Counting the levels of CH⁶⁺ under −2 at R = 3

An electron in ℝ³ has H = −½Δ − 6/r_A − 1/r_B in atomic units, with A and B fixed 3 apart. How many states, not counting spin, lie below E = −2?

Intervals for energies are rounded outwards (lower ends down, upper ends up). The percentage comes from the printed numbers.

The united atom, of charge 7, has n < 7/2 there, or 1 + 4 + 9 = 14 states. The classical phase space holds 12.1. None of this is a proof.

With ξ = (r_A+r_B)/3, η = (r_B−r_A)/3 and axial angular momentum ±m, 2r_Ar_B(H + 2) splits into
X = −∂(ξ²−1)∂ + m²/(ξ²−1) + 9(ξ²−1) − 21ξ and Y = −∂(1−η²)∂ + m²/(1−η²) + 9(1−η²) − 15η.
Its positive prefactor keeps the number of negative directions, so each pair of eigenvalues with αᵢ + βⱼ < 0 is one level under −2, whose united-atom name has l = j+m and n = i+l+1. On Laguerre and Legendre series X and Y are diagonal plus squares. Dropping all squares gives αᵢ ≥ 6(2i+m+1) − m²/4 − 29.75 and βⱼ ≥ l(l+1) − 15. Keeping the squares among the first N and L coefficients raises these floors, and setting the other coefficients to zero gives ceilings. That brackets the number of levels at each m:
N | L | m=0 | m=1 | m=2 | m≥3 | states | time
0 | 0 | 0–17 | 0–11 | 0–5 | 0–2 | 0–53 | 1 ms
2 | 3 | 4–12 | 3–4 | 1 | 0 | 12–22 | 3 ms
3 | 5 | 6–8 | 3 | 1 | 0 | 14–16 | 4 ms
4 | 7 | 6 | 3 | 1 | 0 | 14 | 5 ms

Here are the eigenvalues, each certified to a unit in its last place, and the last β with which each α has a negative sum. All of them grow with m, so the first empty m ends the list.
m = 0: α = −18.2, −8.5, 5.0, 21.4, …; β = −7.7, 5.6, 14.3, 18.7, …. −18.2 pairs up to 14.3 (1sσ to 3dσ); −8.5 pairs up to 5.6 (2sσ, 3pσ); 5.0 pairs up to −7.7 (3sσ).
m = 1: α = −14.7, −2.6, 12.5, …; β = −0.1, 11.4, 18.8, …. −14.7 pairs up to 11.4 (2pπ, 3dπ); −2.6 pairs up to −0.1 (3pπ).
m = 2: α = −10.8, 3.1, …; β = 7.7, 18.0, …. −10.8 pairs up to 7.7 (3dδ).
m = 3: α = −6.7, …; β = 16.2, …. No sum is negative.
That makes exactly 6 + 2×(3 + 1) = 14 states.

The last level in is 3sσ, in [−2.221, −2.220], and the first out is 4fσ, in [−1.905, −1.904]. Phase space was 14% too low.

At R = 1.5, X's last terms become 2.25(ξ²−1) − 10.5ξ, and Y's 2.25(1−η²) − 7.5η.
m = 0: α = −11.6, −6.6, 1.0, 10.9, …; β = −3.3, 4.0, 8.4, 13.7, …. −11.6 pairs up to 8.4 (1sσ to 3dσ); −6.6 pairs up to 4.0 (2sσ, 3pσ); 1.0 pairs up to −3.3 (3sσ).
m = 1: α = −10.8, −3.7, 5.2, …; β = 1.2, 7.7, 13.7, …. −10.8 pairs up to 7.7 (2pπ, 3dπ); −3.7 pairs up to 1.2 (3pπ).
m = 2: α = −9.5, −1.0, …; β = 6.5, 13.5, …. −9.5 pairs up to 6.5 (3dδ).
m = 3: α = −8.0, …; β = 13.2, …. No sum is negative.
That makes exactly 6 + 2×(3 + 1) = 14 states.

At R = 6, X's last terms become 36(ξ²−1) − 42ξ, and Y's 36(1−η²) − 30η.
m = 0: α = −32.8, −11.6, 13.8, 42.5, …; β = −16.6, 8.5, 29.4, 37.5, …. −32.8 pairs up to 29.4 (1sσ to 3dσ); −11.6 pairs up to 8.5 (2sσ, 3pσ); 13.8 pairs up to −16.6 (3sσ).
m = 1: α = −23.3, 0.2, 27.3, …; β = −3.1, 20.1, 38.2, …. −23.3 pairs up to 20.1 (2pπ, 3dπ); 0.2 pairs up to −3.1 (3pπ).
m = 2: α = −13.6, 11.9, …; β = 10.6, 31.8, …. −13.6 pairs up to 10.6 (3dδ).
m = 3: α = −3.8, …; β = 24.5, …. No sum is negative.
That makes exactly 6 + 2×(3 + 1) = 14 states.